A two-dimensional donor in a three-quarter disc with a harmonic potential: Temple and Lehmann bounds

In effective atomic units, H = −½∇² − 1/r + 0.00125r² acts in the 2D continuum region r < 6, 0 < φ < 3π/2, with ψ = 0 at r = 6 and ψ = 0 on the flat part of the boundary. The wave function is regular at r = 0. Enclose E, the lowest level with the angular factor sin(2φ/3). Levels are counted within that sector.

Bounds, including intermediate ones, are rounded outwards (lower ones down, upper ones up). Gaps and percentages come from the printed numbers.

If E < ρ ≤ E₂, the second level, then (H − E)(H − ρ) ≥ 0. That gives Temple's E ≥ ⟨H⟩ − variance/(ρ − ⟨H⟩) whenever ⟨H⟩ < ρ. The term 0.00125r² is at least 0. Removing the wall at r = 6 lowers every level, to the Coulomb level n = 2/3 + 3/2 = 13/6, so E₂ ≥ −1²/(2·(13/6)²) ≥ −0.1066. A share 0.79 of the kinetic energy holds −1/r above its level n = 7/6, −(18/49)/0.79. The other 0.21 sees the empty cavity, whose second level exceeds 0.5922, so E₂ ≥ 0.21·0.5922 − (18/49)/0.79 ≥ −0.3407. The tangent 1/r ≤ (2/9)/r² + 9/8 turns the empty cavity's Bessel order 2/3 into 0. That function's second positive zero exceeds 5.52, so E₂ ≥ 5.52²/72 − 9/8 = −0.7018. Rounding down, take ρ = −0.11.

The angular factor is an eigenfunction of the angular Laplacian with eigenvalue −4/9. Put r = 6x and write the radial function as r^(2/3) f(x). On 0 < x < 1,
  Hf = [−75x f″ − 175f′ − (900 − 243x³)f]/(5400x).
The measure is x^(7/3) dx, and f needs f(1) = 0. The first four basis functions are
  f₁ = 1 − x,  Hf₁ = −(29/216)/x + 1/6 + (9/200)x² − (9/200)x³
  f₂ = x − x²,  Hf₂ = −(7/216)/x − 2/27 + (1/6)x + (9/200)x³ − (9/200)x⁴
  f₃ = x² − x³,  Hf₃ = −5/54 + (1/72)x + (1/6)x² + (9/200)x⁴ − (9/200)x⁵
  f₄ = x³ − x⁴,  Hf₄ = −(13/72)x + (7/54)x² + (1/6)x³ + (9/200)x⁵ − (9/200)x⁶
i, j | ⟨fᵢ, fⱼ⟩ | ⟨fᵢ, Hfⱼ⟩ | ⟨Hfᵢ, Hfⱼ⟩
1, 1 | 27/1040 | −978661/182582400 | ≈0.00260094373
1, 2 | 27/1976 | −23209/12540000 | ≈0.00119157489
2, 2 | 27/3344 | −203531/570570000 | ≈7.80241103e-4
1, 3 | 27/3344 | ≈−7.17292138e-4 | ≈7.26586638e-4
2, 3 | 27/5225 | ≈1.05272267e-4 | ≈6.98889709e-4
3, 3 | 27/7700 | 3863/10513650 | ≈7.83889923e-4
1, 4 | 27/5225 | ≈−2.74282389e-4 | ≈5.70230308e-4
2, 4 | 27/7700 | 1889527/7401609600 | ≈6.99759328e-4
3, 4 | 27/10850 | ≈4.38820343e-4 | ≈8.67328038e-4
4, 4 | 27/14756 | ≈4.88522749e-4 | ≈0.00100695756

Alone, f₁ has ⟨H⟩ ≈ −0.20646 and variance 0.057557. Subtracting 0.057557/0.09646 ≈ 0.597 gives E ≥ −0.804.
The 2×2 secular equation ε² + 0.0855720ε − 0.0660488 ≈ 0 has roots −0.30332 and 0.21776 (rounded up), so E ≤ −0.30332. Lehmann's vector, which maximizes the Temple bound, is near
  f = 3f₁ − 2f₂ = 3 − 5x + 2x²,
  Hf = −(73/216)/x + 35/54 − (1/3)x + (27/200)x² − (9/40)x³ + (9/100)x⁴,
with ⟨H⟩ ≈ −0.2692 and variance 0.047435. Subtracting 0.047435/0.1592 ≈ 0.298 gives E ≥ −0.568.
The 3×3 secular equation ε³ − 0.748787ε² − 0.277175ε + 0.0359950 ≈ 0 has roots −0.34738, 0.10449 and 0.99169 (rounded up), so E ≤ −0.34738. Lehmann's vector is near
  f = 5f₁ − 9f₂ + 5f₃ = 5 − 14x + 14x² − 5x³,
  Hf = −(41/108)/x + 28/27 − (103/72)x + (127/120)x² − (63/100)x³ + (63/100)x⁴ − (9/40)x⁵,
with ⟨H⟩ ≈ −0.326 and variance 0.03430. Subtracting 0.03430/0.216 ≈ 0.159 gives E ≥ −0.485.
The 4×4 secular equation ε⁴ − 2.78892ε³ + 0.926338ε² + 0.559470ε − 0.0621207 ≈ 0 has roots −0.35748, 0.099398, 0.76667 and 2.2804 (rounded up), so E ≤ −0.35748. Lehmann's vector is near
  f = 12f₁ − 39f₂ + 48f₃ − 20f₄ = 12 − 51x + 87x² − 68x³ + 20x⁴,
  Hf = −(25/72)/x + 4/9 − (20/9)x + (8029/1350)x² − (3377/600)x³ + (783/200)x⁴ − (153/50)x⁵ + (9/10)x⁶,
with ⟨H⟩ ≈ −0.3537 and variance 0.009522. Subtracting 0.009522/0.2437 ≈ 0.0391 gives E ≥ −0.3928.

More polynomials close the gap, which is given relative to Δ = E₂ − E ≈ 0.458:
functions | Ritz upper | Temple with Ritz's vector | Lehmann lower | gap/Δ | seconds
1 | −0.20 | −0.81 | −0.81 | 1.3 | 0.002
2 | −0.30 | −0.67 | −0.57 | 0.59 | 0.002
3 | −0.34 | −0.52 | −0.48 | 0.31 | 0.003
4 | −0.357 | −0.396 | −0.390 | 0.072 | 0.006
6 | −0.35880 | −0.35914 | −0.35899 | 4.1e-4 | 0.007
8 | −0.35880624 | −0.35880690 | −0.35880654 | 6.6e-7 | 0.01
11 | −0.3588062508238 | −0.3588062508339 | −0.3588062508274 | 7.9e-12 | 0.02

The lower bound that each floor gives, with four functions (the last is min Hψ/ψ for a polynomial with one node):
floor | ρ | Lehmann
free atom | −0.1066 | −0.3889
shared kinetic energy | −0.3407 | −0.8484
inverse-square tangent | −0.7018 | no bound
local energy | 0.099 | −0.3743
At ρ = −0.11, raising the lower bound from −0.390 to −0.3588062508274 closes 95% of the 4-function gap.

Local-energy bounds on the same level as the outer wall moves:
outer wall's r | lower | upper
4.2 | −0.33280 | −0.33279
5.4 | −0.35551 | −0.35550
6 | −0.35881 | −0.35880
7.8 | −0.36119 | −0.36118